Sum-rule bounds on the Van Vleck susceptibility of HSiO⁻

HSiO⁻ lies in the yz plane, with z pointing from Si to O and H on the +y side. It has Si–H = 1.65 Å, Si–O = 1.58 Å and ∠HSiO = 108°. Ĥ is the Coulomb Hamiltonian of 8 electrons (16 more are frozen) in 8 orbitals: 8a′² 9a′² 2a″² 10a′² of Hartree–Fock (RHF) in aug-cc-pVDZ, and the 4 virtual combinations spanning their coupled response to a magnetic field along z. Its rounded integrals define a finite-basis problem, not the continuum one. Energies are in Eh, with totals counted from E(RHF) = −364.372 Eh. The Fock levels are 8a′ −0.280 (57% on O), 9a′ −0.231 (74% on O), 2a″ −0.214 (81% on O), 10a′ −0.088 (58% on Si), v₁ 0.236, v₂ 0.563, v₃ 0.618 and v₄ 0.671. Percentages are uncertified weights of orbitals on atoms and, below, of vectors in excitations i → a of the RHF determinant (only the largest are listed).

ψ is the lowest of 900 ¹A′ states (in Cs). An excited state n, at ω above it, has strength s = |⟨n|L_z|ψ⟩|², with the electrons' angular momentum taken about the centre of nuclear charge. Bound ξ_zz = ½Σs/ω in atomic units, from the sums m_k = Σsωᵏ, which are expectation values in ψ, and a sharp floor under ω. Bounds are rounded outwards. Widths are taken from the printed bounds; other table entries, intermediate steps and diagnostics use unrounded values.

L_z takes ψ into 864 excited ¹A″ states, as 42% 10a′ → v₁, 26% 10a′ → v₂ and 14% 8a′ → v₂. The lowest (84% 10a′ → v₁) has ω ≥ Δ = 0.098. Both ψ and Δ come from an untimed diagonalization, and are then verified. The sums are m₀ = 3.21497, m₁ = 0.923642, m₂ = 0.427102 and m₃ = 0.258097. Putting every ω at Δ gives Unsöld's ξ_zz ≤ ½m₀/Δ = 1.6075/0.098 ≈ 16.5. The mean is a₁ = m₁/m₀ = 0.28729, so by convexity ξ_zz ≥ 1.6075/0.28729 ≈ 5.59. With the variance b₁² = m₂/m₀ − a₁² ≈ 0.050310, the worst case is a 2×2 matrix with elements a₁, b₁ and a* that has one level at Δ. That needs a* = 0.098 + 0.050310/(0.28729 − 0.098) ≈ 0.3638, so ξ_zz ≤ 1.6075/(0.28729 − 0.050310/0.3638) ≈ 10.79. From m₃ the true element is a₂ ≈ 0.5498, and 1.6075/(0.28729 − 0.050310/0.5498) ≈ 8.21 is a lower bound again. In general the sums through m_2k fix k Lanczos steps, and ξ_zz = ½m₀/(a₁ − b₁²/(a₂ − b₂²/…)). As the derivatives of 1/ω alternate in sign, this is too low when cut off after a_k (Gauss), and too high when closed by the a* that puts a pole at Δ (Radau):
k | a_k | b_k | a* | ξ_zz ≥ | ≤ | width/middle
1 | 0.2873 | 0.2243 | 0.3638 | 5.59 | 10.79 | 63%
2 | 0.5498 | 0.4023 | 0.9682 | 8.21 | 10.32 | 23%
3 | 1.328 | 0.5817 | 1.039 | 9.47 | 10.20 | 7.4%
4 | 1.779 | 0.9152 | 1.231 | 9.81 | 10.14 | 3.3%
5 | 2.008 | 1.004 | 1.395 | 9.95 | 10.11 | 1.6%
6 | 2.249 | 1.225 | 1.856 | 10.023 | 10.099 | 0.76%
7 | 3.412 | 1.554 | 1.651 | 10.050 | 10.092 | 0.42%
8 | 3.190 | 1.656 | 1.880 | 10.062 | 10.087 | 0.25%
9 | 2.985 | 1.259 | 1.533 | 10.071 | 10.085 | 0.14%

The 9 steps take 11 ms. At k = 2, Gauss puts the rounded strengths 2.419 at 0.159 and 0.796 at 0.678, and Radau 1.724 at 0.098, 1.438 at 0.480 and 0.053 at 1.227. The uncertified spectrum's main lines are 1.61 at 0.099 (84% 10a′ → v₁), 0.643 at 0.430 (85% 10a′ → v₂) and 0.419 at 0.583 (74% 8a′ → v₂). Radau's pole at Δ gives 85% of its bound, and the real level 81% of ξ_zz. The upper side has 11% of the unrounded slack.

For comparison, coupled Hartree–Fock with all electrons and all of aug-cc-pVDZ gives ξ_zz = 11.4 (uncertified).

Changing Si–O from 1.58 Å, with new orbitals:
Si–O | Δ | m₀ | a₁ | b₁ | ξ_zz at k = 1 | at k = 9
1.40 Å | 0.103 | 3.452 | 0.3077 | 0.227 | [5.61, 10.63] | [10.0096, 10.0151]
1.80 Å | 0.082 | 2.969 | 0.2609 | 0.216 | [5.68, 11.89] | [10.606, 10.645]

So ξ_zz rises at each step from 1.40 Å to 1.80 Å.